From DG towards DQG, one inequality at a time: H₂CNCN, (8e, 7o)

The model geometry is planar Cs, with these bond lengths in Å: C1–N1 1.23; C2–N1 1.30; C2–N2 1.15; C1–H1 1.08; C1–H2 1.09. Angles: N1–C2–N2 180°, C2–N1–C1 135°, H1–C1–N1 119°, H2–C1–N1 124°. Dihedral: C2–N1–C1–H1 180°. H is the Coulomb Hamiltonian of 8 electrons in the 7 natural orbitals of a ¹A′ CASSCF/def2-SVP solution, with 10 inner orbitals (10 a′) kept full. This finite model is defined by its integrals in double precision, and its lower bounds say nothing about the continuum.

Orbitals (Cs labels; main atomic weights):
1 (a′): on N2; N2 2s 55%, N2 2p 41%
2 (a″): π(C2–N1, C2–N2); C2 2p 42%, N2 2p 28%, N1 2p 23%
3 (a′): in-plane π(C2–N2); N2 2p 58%, C2 2p 39%
4 (a″): π(C1–N1); C1 2p 35%, N1 2p 34%, N2 2p 23%
5 (a″): π*(C1–N1, C2–N2); C1 2p 44%, N2 2p 24%, N1 2p 19%
6 (a′): in-plane π*(C2–N2); C2 2p 51%, N2 2p 42%
7 (a″): π*(C–N); C2 2p 38%, N2 2p 25%, N1 2p 23%

The determinant Φ with occupations |2222000⟩ lies at −185.5944 hartree. E is H's lowest singlet eigenvalue, in millihartree (mEh) from there, and −E will be called the correlation energy. Starting from the DG lower bound, how much does each short violated inequality of type Q buy?

Energy bounds are rounded outwards (lower ones down, upper ones up). The gaps and percentages that follow come from the printed numbers.

⟨H⟩ is linear in the one- and two-electron density matrices (the moments), so its minimum under conditions that every state obeys is a lower bound, here certified in interval arithmetic. The minimizing moments are called the optimum. With annihilators a, occupations n = a†a and their total N, ⟨B†B⟩ ≥ 0 for any linear combination B of monomials aa (D), a†a† (Q) or a†a (G). The moments are spin-invariant, and obey the sum rules ⟨X(N − 8)⟩ = ⟨XS_z⟩ = 0 for X = 1 or a†a.

Full CI (254 ¹A′ functions) gives a state Ψ with the leading weights |2222000⟩ 0.904, |2220200⟩ 0.021, |2121101⟩ 0.018, |2202020⟩ 0.014, |2112110⟩ 0.0074, |2112011⟩ 0.0054 and occupations 1.993, 1.949, 1.945, 1.914, 0.090, 0.058, 0.051. Ψ proves E ≤ −114.38 and is numerically exact, so a lower bound's gap to that is its own slack. DG gives E ≥ −134.89, a gap of 18% of the correlation energy, and DQG gives E ≥ −121.06 (5.8%, in 0.3 s). Each step below finds a few monomials that expose a violation in the last optimum, imposes the condition on all their combinations (a small block of its matrix), and minimizes again. Progress is given as a share of the way from DG to DQG. Moments are uncertified, and those of the DG optimum include the occupations 1.979, 1.942, 1.925, 1.901, 0.109, 0.078, 0.067.

Step 1. The optimum violates Q on orbitals 1 [on N2] and 6 [in-plane π*(C2–N2)]. Take B₁ = a†₆↑a†₆↓ and B₂ = a†₁↑a†₁↓.
rounded mean of | Ψ | DG
B₁†B₁ = (1−n₆↑)(1−n₆↓) = 1 − n₆↑ − n₆↓ + n₆↑n₆↓ | 0.960 | 0.955
B₂†B₂ = (1−n₁↑)(1−n₁↓) = 1 − n₁↑ − n₁↓ + n₁↑n₁↓ | 0.004 | 0.003
B₁†B₂ = a₆↓a₆↑a†₁↑a†₁↓ = a†₁↑a†₁↓a₆↓a₆↑ | −0.037 | −0.100
In the last column the cross term's size exceeds the Cauchy–Schwarz limit √(0.955×0.003) = 0.054. For B = B₁ + 7B₂, ⟨B†B⟩ = 0.955 + 49×0.003 − 14×0.100 = −0.298, against 0.638 in Ψ. Then E ≥ −134.44, up by 0.45, and 3.3% of the way.

Step 2. The optimum violates Q on orbitals 1 [on N2], 3 [in-plane π(C2–N2)] and 6 [in-plane π*(C2–N2)]. Take B₁ = a†₆↑a†₆↓, B₂ = a†₃↑a†₃↓ and B₃ = a†₁↑a†₁↓.
rounded mean of | Ψ | after step 1
B₁†B₁ = (1−n₆↑)(1−n₆↓) = 1 − n₆↑ − n₆↓ + n₆↑n₆↓ | 0.960 | 0.956
B₂†B₂ = (1−n₃↑)(1−n₃↓) = 1 − n₃↑ − n₃↓ + n₃↑n₃↓ | 0.016 | 0.018
B₃†B₃ = (1−n₁↑)(1−n₁↓) = 1 − n₁↑ − n₁↓ + n₁↑n₁↓ | 0.004 | 0.009
B₁†B₂ = a₆↓a₆↑a†₃↑a†₃↓ = a†₃↑a†₃↓a₆↓a₆↑ | −0.123 | −0.146
B₁†B₃ = a₆↓a₆↑a†₁↑a†₁↓ = a†₁↑a†₁↓a₆↓a₆↑ | −0.037 | −0.093
B₂†B₃ = a₃↓a₃↑a†₁↑a†₁↓ = a†₁↑a†₁↓a₃↓a₃↑ | 0.005 | −0.002
For B = B₁ + 3B₂ + 3B₃, the last column gives ⟨B†B⟩ = 0.956 + 9×0.018 + 9×0.009 − 6×0.146 − 6×0.093 − 18×0.002 = −0.271, against 0.270 in Ψ. Then E ≥ −131.94, up by 2.50, and 21% of the way.

Step 3. The optimum violates Q on orbitals 1 [on N2], 4 [π(C1–N1)] and 5 [π*(C1–N1, C2–N2)]. Take B₁ = a†₅↑a†₅↓, B₂ = a†₄↑a†₄↓ and B₃ = a†₁↑a†₁↓.
rounded mean of | Ψ | after step 2
B₁†B₁ = (1−n₅↑)(1−n₅↓) = 1 − n₅↑ − n₅↓ + n₅↑n₅↓ | 0.938 | 0.932
B₂†B₂ = (1−n₄↑)(1−n₄↓) = 1 − n₄↑ − n₄↓ + n₄↑n₄↓ | 0.029 | 0.036
B₃†B₃ = (1−n₁↑)(1−n₁↓) = 1 − n₁↑ − n₁↓ + n₁↑n₁↓ | 0.004 | 0.009
B₁†B₂ = a₅↓a₅↑a†₄↑a†₄↓ = a†₄↑a†₄↓a₅↓a₅↑ | −0.145 | −0.175
B₁†B₃ = a₅↓a₅↑a†₁↑a†₁↓ = a†₁↑a†₁↓a₅↓a₅↑ | −0.021 | −0.044
B₂†B₃ = a₄↓a₄↑a†₁↑a†₁↓ = a†₁↑a†₁↓a₄↓a₄↑ | 0.003 | −0.006
For B = B₁ + 4B₂ + 4B₃, the last column gives ⟨B†B⟩ = 0.932 + 16×0.036 + 16×0.009 − 8×0.175 − 8×0.044 − 32×0.006 = −0.292, against 0.234 in Ψ. Then E ≥ −131.90, up by 0.04, and 22% of the way.

Step 4. The optimum violates Q on orbitals 1 [on N2] and 5 [π*(C1–N1, C2–N2)]. For B = a†₁↑a†₅↑, B†B = (1−n₁↑)(1−n₅↑) = 1 − n₁↑ − n₅↑ + n₁↑n₅↑ has the mean 0.002 in Ψ, but −0.004 in that optimum. Then E ≥ −131.85, up by 0.05, and 22% of the way.

Step 5. The optimum violates Q on orbitals 1 [on N2], 5 [π*(C1–N1, C2–N2)] and 7 [π*(C–N)]. Take B₁ = a†₁↑a†₇↑ and B₂ = a†₁↑a†₅↑.
rounded mean of | Ψ | after step 4
B₁†B₁ = (1−n₁↑)(1−n₇↑) = 1 − n₁↑ − n₇↑ + n₁↑n₇↑ | 0.002 | 0.002
B₂†B₂ = (1−n₁↑)(1−n₅↑) = 1 − n₁↑ − n₅↑ + n₁↑n₅↑ | 0.002 | 0.000
B₁†B₂ = −(1 − n₁↑)a†₅↑a₇↑ | −0.001 | −0.006
In the last column B₂ has a mean square of about zero, which by Cauchy–Schwarz leaves no room for such a cross term. For B = B₁ + B₂, ⟨B†B⟩ = 0.002 + 0.000 − 2×0.006 = −0.010, against 0.002 in Ψ. Then E ≥ −130.82, up by 1.03, and 29% of the way.

Step 6. The optimum violates Q on orbitals 1 [on N2], 2 [π(C2–N1, C2–N2)], 4 [π(C1–N1)], 5 [π*(C1–N1, C2–N2)] and 7 [π*(C–N)]. Take B₁ = a†₅↑a†₇↓, B₂ = a†₂↑a†₄↓ and B₃ = a†₁↑a†₁↓.
rounded mean of | Ψ | after step 5
B₁†B₁ = (1−n₅↑)(1−n₇↓) = 1 − n₅↑ − n₇↓ + n₅↑n₇↓ | 0.941 | 0.929
B₂†B₂ = (1−n₂↑)(1−n₄↓) = 1 − n₂↑ − n₄↓ + n₂↑n₄↓ | 0.010 | 0.012
B₃†B₃ = (1−n₁↑)(1−n₁↓) = 1 − n₁↑ − n₁↓ + n₁↑n₁↓ | 0.004 | 0.008
B₁†B₂ = a₇↓a₅↑a†₂↑a†₄↓ = a†₂↑a†₄↓a₇↓a₅↑ | −0.075 | −0.069
B₁†B₃ = a₇↓a₅↑a†₁↑a†₁↓ = a†₁↑a†₁↓a₇↓a₅↑ | −0.022 | −0.065
B₂†B₃ = a₄↓a₂↑a†₁↑a†₁↓ = a†₁↑a†₁↓a₄↓a₂↑ | 0.003 | −0.009
For B = B₁ + 4B₂ + 5B₃, the last column gives ⟨B†B⟩ = 0.929 + 16×0.012 + 25×0.008 − 8×0.069 − 10×0.065 − 40×0.009 = −0.241, against 0.501 in Ψ. Then E ≥ −130.55, up by 0.27, and 31% of the way.

Step 7. The optimum violates Q on orbitals 2 [π(C2–N1, C2–N2)], 4 [π(C1–N1)], 5 [π*(C1–N1, C2–N2)] and 7 [π*(C–N)]. Take B₁ = a†₄↑a†₅↑ and B₂ = a†₂↑a†₇↑.
rounded mean of | Ψ | after step 6
B₁†B₁ = (1−n₄↑)(1−n₅↑) = 1 − n₄↑ − n₅↑ + n₄↑n₅↑ | 0.013 | 0.007
B₂†B₂ = (1−n₂↑)(1−n₇↑) = 1 − n₂↑ − n₇↑ + n₂↑n₇↑ | 0.014 | 0.007
B₁†B₂ = a₅↑a₄↑a†₂↑a†₇↑ = a†₂↑a†₇↑a₅↑a₄↑ | −0.013 | −0.012
In the last column the cross term's size exceeds the Cauchy–Schwarz limit √(0.007×0.007) = 0.007. For B = B₁ + B₂, ⟨B†B⟩ = 0.007 + 0.007 − 2×0.012 = −0.010, against 0.001 in Ψ. Then E ≥ −130.27, up by 0.28, and 33% of the way.

Step 8. The optimum violates Q on orbitals 1 [on N2], 2 [π(C2–N1, C2–N2)] and 7 [π*(C–N)]. Take B₁ = a†₇↑a†₇↓, B₂ = a†₂↑a†₂↓ and B₃ = a†₁↑a†₁↓.
rounded mean of | Ψ | after step 7
B₁†B₁ = (1−n₇↑)(1−n₇↓) = 1 − n₇↑ − n₇↓ + n₇↑n₇↓ | 0.9574 | 0.9580
B₂†B₂ = (1−n₂↑)(1−n₂↓) = 1 − n₂↑ − n₂↓ + n₂↑n₂↓ | 0.0093 | 0.0150
B₃†B₃ = (1−n₁↑)(1−n₁↓) = 1 − n₁↑ − n₁↓ + n₁↑n₁↓ | 0.0036 | 0.0081
B₁†B₂ = a₇↓a₇↑a†₂↑a†₂↓ = a†₂↑a†₂↓a₇↓a₇↑ | −0.0629 | −0.1079
B₁†B₃ = a₇↓a₇↑a†₁↑a†₁↓ = a†₁↑a†₁↓a₇↓a₇↑ | −0.0220 | −0.0390
B₂†B₃ = a₂↓a₂↑a†₁↑a†₁↓ = a†₁↑a†₁↓a₂↓a₂↑ | 0.0039 | −0.0052
For B = B₁ + 5B₂ + 4B₃, the last column gives ⟨B†B⟩ = 0.9580 + 25×0.0150 + 16×0.0081 − 10×0.1079 − 8×0.0390 − 40×0.0052 = −0.1364, against 0.5985 in Ψ. Then E ≥ −130.21, up by 0.06, and 34% of the way.

Step 9. The optimum violates Q on orbitals 2 [π(C2–N1, C2–N2)], 4 [π(C1–N1)], 5 [π*(C1–N1, C2–N2)] and 7 [π*(C–N)]. Take B₁ = a†₄↑a†₇↑, B₂ = a†₄↑a†₅↑ and B₃ = a†₂↑a†₅↑.
rounded mean of | Ψ | after step 8
B₁†B₁ = (1−n₄↑)(1−n₇↑) = 1 − n₄↑ − n₇↑ + n₄↑n₇↑ | 0.0286 | 0.0271
B₂†B₂ = (1−n₄↑)(1−n₅↑) = 1 − n₄↑ − n₅↑ + n₄↑n₅↑ | 0.0132 | 0.0101
B₃†B₃ = (1−n₂↑)(1−n₅↑) = 1 − n₂↑ − n₅↑ + n₂↑n₅↑ | 0.0104 | 0.0051
B₁†B₂ = −(1 − n₄↑)a†₅↑a₇↑ | 0.0061 | 0.0048
B₁†B₃ = a₇↑a₄↑a†₂↑a†₅↑ = a†₂↑a†₅↑a₇↑a₄↑ | −0.0132 | −0.0124
B₂†B₃ = −(1 − n₅↑)a†₂↑a₄↑ | 0.0031 | 0.0039
For B = B₁ − B₂ + 2B₃, the last column gives ⟨B†B⟩ = 0.0271 + 0.0101 + 4×0.0051 − 2×0.0048 − 4×0.0124 − 4×0.0039 = −0.0172, against 0.0060 in Ψ. Then E ≥ −129.89, up by 0.32, and 36% of the way.

Step 10. The optimum violates Q on orbitals 1 [on N2], 3 [in-plane π(C2–N2)] and 6 [in-plane π*(C2–N2)]. Take B₁ = a†₆↑a†₆↓, B₂ = a†₃↑a†₆↓ and B₃ = a†₁↑a†₁↓.
rounded mean of | Ψ | after step 9
B₁†B₁ = (1−n₆↑)(1−n₆↓) = 1 − n₆↑ − n₆↓ + n₆↑n₆↓ | 0.9597 | 0.9546
B₂†B₂ = (1−n₃↑)(1−n₆↓) = 1 − n₃↑ − n₆↓ + n₃↑n₆↓ | 0.0107 | 0.0100
B₃†B₃ = (1−n₁↑)(1−n₁↓) = 1 − n₁↑ − n₁↓ + n₁↑n₁↓ | 0.0036 | 0.0080
B₁†B₂ = −(1 − n₆↓)a†₃↑a₆↑ | 0.0004 | 0.0017
B₁†B₃ = a₆↓a₆↑a†₁↑a†₁↓ = a†₁↑a†₁↓a₆↓a₆↑ | −0.0371 | −0.0791
B₂†B₃ = a₆↓a₃↑a†₁↑a†₁↓ = a†₁↑a†₁↓a₆↓a₃↑ | −0.0008 | −0.0074
For B = B₁ + 5B₂ + 9B₃, the last column gives ⟨B†B⟩ = 0.9546 + 25×0.0100 + 81×0.0080 + 10×0.0017 − 18×0.0791 − 90×0.0074 = −0.2202, against 0.7830 in Ψ. Then E ≥ −129.69, up by 0.20, and 38% of the way.

Some later steps, taken in the same way:
step | type | the block's lowest eigenvalue | E ≥ | of the way | gap over −E
15 | Q | −0.00074 | −129.32 | 40% | 13%
20 | Q | −0.00037 | −129.07 | 42% | 13%
25 | Q | −0.000007 | −129.05 | 42% | 13%

At step 10, withdrawing the block of step 1, 2, 3, 4, 5, 6, 7, 8, 9 or 10 would cost under 0.01, 2.32, 0.49, under 0.01, 1.67, 0.45, 0.47, 0.18, 0.30 or 0.20 mEh. After step 25 the search finds nothing more to add. After step 25, the whole matrix still has an eigenvalue of −0.030 in Q.